Checking a proposed bound for the transverse-field Ising model on a triangle with a tail

Each site has a spin ½ with Pauli matrices X, Y, Z, and a string is a product of these. A bound on the lowest eigenvalue E₀ is claimed by adding the numbered lines. Is the proof sound, and is the claim true?
  (a) H = −3Z₁Z₂ − 3Z₁Z₃ − 3Z₂Z₃ − Z₃Z₄ − 5X₁ − 5X₂ − 5X₃ − 2X₄
    (1) −5X₁ − 3Z₁Z₂ ≥ −5, as when one string is ±1 the rest have mean 0
    (2) −5X₂ − 3Z₂Z₃ ≥ −5, as when one string is ±1 the rest have mean 0
    (3) −5X₃ − 3Z₁Z₃ ≥ −5, as when one string is ±1 the rest have mean 0
    (4) −2X₄ − Z₃Z₄ ≥ −√5, as these anticommute
    Claim: E₀ ≥ −15 − √5
  (b) H = −Z₁Z₂ − 3Z₁Z₃ − 3Z₂Z₃ − 3Z₃Z₄ − X₁ − X₂ − 5X₃ − 4X₄
    (1) −X₁ − Z₁Z₂ ≥ −√2, as these anticommute
    (2) −X₂ ≥ −1
    (3) −5X₃ − 3Z₁Z₃ − 3Z₂Z₃ ≥ −√43, as these anticommute
    (4) −4X₄ − 3Z₃Z₄ ≥ −5, as these anticommute
    Claim: E₀ ≥ −6 − √2 − √43
  (c) H = −2Z₁Z₂ − 2Z₁Z₃ − 2Z₂Z₃ − Z₃Z₄ − 4X₁ − 4X₂ − 4X₃ − 5X₄
    (1) −4X₁ − 2Z₁Z₂ ≥ −2√5, as these anticommute
    (2) −4X₂ − 2Z₂Z₃ ≥ −2√5, as these anticommute
    (3) −2Z₁Z₃ ≥ −2
    (4) −4X₃ − 5X₄ − Z₃Z₄ ≥ −√42, as these anticommute
    Claim: E₀ ≥ −2 − 4√5 − √42

Proved bounds are rounded outwards (lower ones down, upper ones up). Percentages come from the rounded numbers as printed.

(a) Line by line:
(1) (−5X₁ − 3Z₁Z₂)² = 34, so the minimum is −√34, not −5. It is reached where no one string is ±1.
(2) (−5X₂ − 3Z₂Z₃)² = 34, so the minimum is −√34, not −5. It is reached where no one string is ±1.
(3) (−5X₃ − 3Z₁Z₃)² = 34, so the minimum is −√34, not −5. It is reached where no one string is ±1.
(4) (−2X₄ − Z₃Z₄)² = 5, so the minimum is −√5.
The left sides add up to H. With lines (1), (2) and (3) corrected, the argument proves only E₀ ≥ −√34 − √34 − √34 − √5 = −√5 − 3√34 ≥ −19.7290, against the claimed −15 − √5 ≈ −17.2361.

For an upper bound, take these blocks side by side (unnormalized, with Z = 1 on ↑):
  2|↑↑↑⟩ + |↑↑↓⟩ + |↑↓↑⟩ + |↑↓↓⟩ + |↓↑↑⟩ + |↓↑↓⟩ + |↓↓↑⟩ + 2|↓↓↓⟩ on sites 1, 2 and 3, with ⟨X₁⟩ = ⟨X₂⟩ = ⟨X₃⟩ = 6/7, ⟨Z₃⟩ = 0, ⟨Z₁Z₂⟩ = ⟨Z₁Z₃⟩ = ⟨Z₂Z₃⟩ = 3/7
  |↑⟩ + |↓⟩ on site 4, with ⟨X₄⟩ = 1, ⟨Z₄⟩ = 0
A term's mean is the product of its parts' means in the blocks. This gives ⟨H⟩ = −3·(3/7) − 3·(3/7) − 3·(3/7) − 5·(6/7) − 5·(6/7) − 5·(6/7) − 2 = −131/7 ≤ −18.7142. That is below the claimed bound, so the claim is false.

Hence −19.7290 ≤ E₀ ≤ −18.7142, a gap of 5.4% of the trial energy's depth below the spectrum's mean (at 0). Numerically (uncertified) E₀ ≈ −18.8075, so the lower bound has 91% of the slack.

(b) Line by line:
(1) (−X₁ − Z₁Z₂)² = 2, so the minimum is −√2.
(2) (−X₂)² = 1, so the minimum is −1.
(3) Z₁Z₃ and Z₂Z₃ commute, and leave the cross term 2(−3Z₁Z₃)(−3Z₂Z₃) = 18Z₁Z₂. The square is 43 + 18Z₁Z₂, so the minimum is −√61, not −√43.
(4) (−4X₄ − 3Z₃Z₄)² = 25, so the minimum is −5.
The left sides add up to H. With line (3) corrected, the argument proves only E₀ ≥ −√2 − 1 − √61 − 5 = −6 − √2 − √61 ≥ −15.2245, against the claimed −6 − √2 − √43 ≈ −13.9717.

For an upper bound, start from the state with X₁ = X₂ = X₃ = X₄ = 1. With c = cos θ and s = sin θ, U = exp(iθG/2) has U†PU = cP + i·sPG if P anticommutes with G. Apply U in turn for
  G = Y₂Z₃, c₁ = 15/17, s₁ = 8/17
  G = Y₁Z₂, c₂ = 3/5, s₂ = 4/5
  G = Z₁Y₃, c₃ = 12/13, s₃ = 5/13
  G = Z₃Y₄, c₄ = 12/13, s₄ = 5/13
Only products of the fixed strings have nonzero means in the starting state, so ⟨Z₁Z₂⟩ = s₂ = 4/5, ⟨Z₁Z₃⟩ = s₁s₂c₃ + c₁s₃ = 759/1105, ⟨Z₂Z₃⟩ = s₁c₃ + c₁s₂s₃ = 12/17, ⟨Z₃Z₄⟩ = s₄ = 5/13, ⟨X₁⟩ = c₂c₃ = 36/65, ⟨X₂⟩ = c₁c₂ = 9/17, ⟨X₃⟩ = c₁c₃c₄ − s₁s₂s₃c₄ = 1776/2873, ⟨X₄⟩ = c₄ = 12/13. This gives ⟨H⟩ = −4/5 − 3·(759/1105) − 3·(12/17) − 3·(5/13) − 36/65 − 9/17 − 5·(1776/2873) − 4·(12/13) ≤ −13.9985. That is below the claimed bound, so the claim is false.

Hence −15.2245 ≤ E₀ ≤ −13.9985, a gap of 8.8% of the trial energy's depth below the spectrum's mean (at 0). Numerically E₀ ≈ −14.1310, so the lower bound has 89% of the slack.

(c) Line by line:
(1) (−4X₁ − 2Z₁Z₂)² = 20, so the minimum is −2√5.
(2) (−4X₂ − 2Z₂Z₃)² = 20, so the minimum is −2√5.
(3) (−2Z₁Z₃)² = 4, so the minimum is −2.
(4) X₃ and X₄ commute, and leave the cross term 2(−4X₃)(−5X₄) = 40X₃X₄. The square is 42 + 40X₃X₄, so the minimum is −√82, not −√42.
The left sides add up to H. With line (4) corrected, the argument proves only E₀ ≥ −2√5 − 2√5 − 2 − √82 = −2 − 4√5 − √82 ≥ −19.9997, against the claimed −2 − 4√5 − √42 ≈ −17.4250.

For an upper bound, take these blocks side by side:
  5|↑↑↑⟩ + 3|↑↑↓⟩ + 3|↑↓↑⟩ + 3|↑↓↓⟩ + 3|↓↑↑⟩ + 3|↓↑↓⟩ + 3|↓↓↑⟩ + 5|↓↓↓⟩ on sites 1, 2 and 3, with ⟨X₁⟩ = ⟨X₂⟩ = ⟨X₃⟩ = 12/13, ⟨Z₃⟩ = 0, ⟨Z₁Z₂⟩ = ⟨Z₁Z₃⟩ = ⟨Z₂Z₃⟩ = 4/13
  |↑⟩ + |↓⟩ on site 4, with ⟨X₄⟩ = 1, ⟨Z₄⟩ = 0
This gives ⟨H⟩ = −2·(4/13) − 2·(4/13) − 2·(4/13) − 4·(12/13) − 4·(12/13) − 4·(12/13) − 5 = −233/13 ≤ −17.9230. That is below the claimed bound, so the claim is false.

Hence −19.9997 ≤ E₀ ≤ −17.9230, a gap of 12% of the trial energy's depth below the spectrum's mean (at 0). Numerically E₀ ≈ −17.9879, so the lower bound has 97% of the slack.